Bound states of a waveguide link with two leads

· · A B C · D →
· · · E F G H ·
· · · · I J · ·
· K L M N O · ·
· P Q · R · · ·
← S · · · · · ·

The lettered columns are 2, 2, 3, 1, 1 and 1 wide, and the rows, from the top, 3, 3, 1, 2, 3 and 2 high. Each arrow continues its row or column to infinity. With hard walls, bound the eigenvalues λₙ of −∇² below the continuum.

Bounds are rounded outwards (lower ones down, upper ones up). Gaps and binding energies come from the printed numbers.

The leads are 2 and 3 wide, so the continuum's edge is π²/9 = 1.096623. Hersch's method gives each shared border its own number p, and adds p∫ψ² over that border to the energy on one side and −p∫ψ² on the other, which changes nothing in total. Each piece then separates into intervals with these Robin coefficients at their ends (∞ at walls), and λ₁ is at least the lowest piece's level. The table gives each interval's two coefficients and its ground state, with rounded constants and coordinates measured within the piece, and adds up the exact levels, each rounded down.

piece | x ends: ground state | y ends: ground state | level ≥
A | (∞, −0.77): sinh(0.672x) | (∞, ∞): sin(πy/3) | −0.452 + 1.096 = 0.644
B | (0.77, 0.67): cos(0.589x − 0.92) | (0.03, ∞): sin(0.542(3−y)) | 0.347 + 0.293 = 0.640
C | (−0.67, ∞): sin(0.963(1−x)) | (−0.58, ∞): sinh(0.535(3−y)) | 0.927 − 0.287 = 0.640
D | (∞, 0.68): sin(1.91x) | (−1.73, ∞): sinh(1.73(3−y)) | 3.657 − 2.993 = 0.664
E | (∞, 0.18): sin(0.618x) | (∞, −0.03): sin(0.504y) | 0.382 + 0.253 = 0.635
F | (−0.18, 0.55): cos(0.491x + 0.35) | (1.39, 0.58): sin(0.630y + 0.43) | 0.240 + 0.396 = 0.636
G | (−0.55, 1.05): sinh(0.258(1−x) + 0.25) | (1.24, ∞): sin(0.847(3−y)) | −0.067 + 0.718 = 0.651
H | (−1.05, ∞): sinh(0.389(1−x)) | (∞, 1.73): sin(0.889y) | −0.152 + 0.790 = 0.638
I | (∞, 0.13): sin(1.65x) | (0.77, −1.39): cosh(1.44y + 0.60) | 2.720 − 2.069 = 0.651
J | (−0.13, ∞): sin(1.48(1−x)) | (1.21, −1.24): cosh(1.24y + 2.2) | 2.200 − 1.545 = 0.655
K | (∞, −0.33): sin(0.488x) | (−0.2, ∞): sin(0.632(2−y)) | 0.238 + 0.399 = 0.637
L | (0.33, −0.58): cosh(0.611x + 0.60) | (0.48, ∞): sin(1.01(2−y)) | −0.374 + 1.015 = 0.641
M | (0.58, −1.35): cosh(1.35x + 0.46) | (∞, ∞): sin(πy/2) | −1.824 + 2.467 = 0.643
N | (1.35, 0.2): cos(1.08x − 0.90) | (3.03, −0.77): sinh(0.718y + 0.24) | 1.165 − 0.516 = 0.649
O | (−0.2, ∞): sin(1.43(1−x)) | (∞, −1.21): sinh(1.19y) | 2.050 − 1.415 = 0.635
P | (∞, −0.2): sin(0.632x) | (0.95, 0.2): sin(0.493y + 0.48) | 0.399 + 0.242 = 0.641
Q | (0.2, ∞): sin(0.895(2−x)) | (∞, −0.48): sinh(0.400y) | 0.801 − 0.161 = 0.640
R | (∞, ∞): sin(πx) | (∞, −3.03): sinh(3.03y) | 9.869 − 9.181 = 0.688
S | (1.35, ∞): sin(1.21(2−x)) | (∞, −0.95): sinh(0.899y) | 1.454 − 0.809 = 0.645

The lead at S, with p = −1.35, has π²/4 − 1.35² ≥ 0.644 and the lead at D, with p = −0.68, has π²/9 − 0.68² ≥ 0.634. So λ₁ ≥ 0.634.

Cutting off a lead 1.5 widths down with a Robin wall of coefficient κ leaves a tail that costs at least its threshold minus κ². So λₙ is at least the smaller of that and the cut region's n-th level, which finite elements bound by Lehmann–Goerisch. The same functions, with tails that decay at the rate κ, give upper bounds. Binding is the edge minus the upper bound.

n | widest lead's κ | lower | upper | binding/edge | gap/binding
1 | 0.6163 | 0.716677 | 0.716689 | 34.6% | 0.0032%
2 | 0.3812 | 0.951190 | 0.951201 | 13.3% | 0.0076%

Neumann cuts at the arrows' tails (Robin ones in narrower leads) leave level 3 at or above 1.229, so exactly two levels lie below the edge. The maps give the trial probabilities in percent (uncertified), with the sign of ψ, or ± where both signs matter.

n = 1, with under 1% in the leads (rounding makes the sum 99%):
 ·  2 40  3  · <1
 ·  · 39 12  3 <1
 ·  ·  · <1 <1  ·
<1 <1 <1 <1 <1  ·
<1 <1  · <1  ·  ·
<1  ·  ·  ·  ·  ·

n = 2, with under 1% in the leads:
  ·  <1  <1  <1   ·  <1
  ·   ·  <1  <1  <1  <1
  ·   ·   ·  <1  <1   ·
+14 +17  <1  <1  <1   ·
+35 +33   ·  <1   ·   ·
 +1   ·   ·   ·   ·   ·